Temple and Schur bounds for Fe₄ as a sulfide-bridged cubane

All 4 sites are Fe³⁺ (s = 5/2). H = Σ J Sᵢ·Sⱼ over 6 bonds (model values, cm⁻¹):
J = 450 on 2–4
J = 400 on 1–2, 1–3, 1–4, 2–3
J = 350 on 3–4
Bound E(S), the lowest energy of total spin S, and find the ground state's spin.

Bounds are rounded outwards (lower ones down, upper ones up), and the squared elements w and the terms of Schur's sum are rounded up. Errors and differences come from the printed numbers.

With S(…) summing spins, H is H₀ = 350 S₃·S₄ + 400 S₁·S(3,4) + 400 S(1,3,4)·S₂ plus V = 50 S₂·S₄. If S(3,4) and S(1,3,4) have spins a and b, H₀ has Kambe's levels ε = −25 a(a+1) + 200 S(S+1) − 6562.5. Also 50 S₂·S₄ ≥ −50×(5/2)×(5/2 + 1) = −437.5.

By Weyl, a sector's nth level is at least its nth ε − 437.5; ρ is this bound for n = 2. Its first Kambe state has ⟨H⟩ = η ≥ E, where each bond of V adds J × projection factors × the dot product of the groups it joins. V's squared elements w to other states follow from 6j symbols, and only nonzero ones are listed. Temple gives E ≥ η − Σw/(ρ − η) if η < ρ. The Schur complement gives E ≥ L if L < ρ and Σ w/(ε − 437.5 − L) ≤ η − L.

S = 0, 6 multiplets: (a, b) = (5, 5/2) at ε = −7312.5, (4, 5/2) at −7062.5, (3, 5/2) at −6862.5, (2, 5/2) at −6712.5, …
  η = −7312.5 + 50×(6/7)×(−35/4) = −7687.5, and ρ = −7500.
  To (4, 5/2) at −7062.5: w = 50²×275/144 < 4775
  Temple: E ≥ −7687.5 − 4775/187.5 ≥ −7713.0.
  Schur: L = −7710.3 works, as 4775/210.3 ≤ 22.71 ≤ 22.8.

S = 1, 15 multiplets: (a, b) = (5, 5/2) at ε = −6912.5, (5, 7/2) at −6912.5, (4, 3/2) at −6662.5, (4, 5/2) at −6662.5, …
  η = −6912.5 + 50×(6/7)×(−31/4), between −7244.65 and −7244.64. The lowest ε is degenerate, so Weyl's E ≥ −7350 stands.

Diagonalization certifies −7700.6210 ≤ E(0) ≤ −7700.6209. Errors from that upper end, relative to η − E ≈ −7687.5 + 7700.6209 = 13.1209, with Schur and Ritz keeping the lowest Kambe states exactly:
  Weyl: ≥ −7750 (376%)
  Temple: ≥ −7713.0 (94%)
  1 state: ≥ −7710.3 (74%), ≤ −7687.5 (100%)
  2 states: ≥ −7701.18 (4.3%), ≤ −7699.82 (6.1%)
  3 states: ≥ −7700.647 (0.20%), ≤ −7700.579 (0.32%)
  5 states: ≥ −7700.6211 (<0.01%), ≤ −7700.6208 (<0.01%)
Second-order perturbation theory, −7687.5 − 4775/250 ≈ −7706.6, is too low by 46% of η − E.

For other spins Weyl gives E(2) ≥ −6550 from (5, 5/2), E(3) ≥ −5350 from (5, 5/2), E(4) ≥ −3750 from (5, 5/2), and no less for the rest. So S = 0 is lowest, by between −7350 + 7700.6209 = 350.6209 and −7244.64 + 7700.621 = 455.981 cm⁻¹.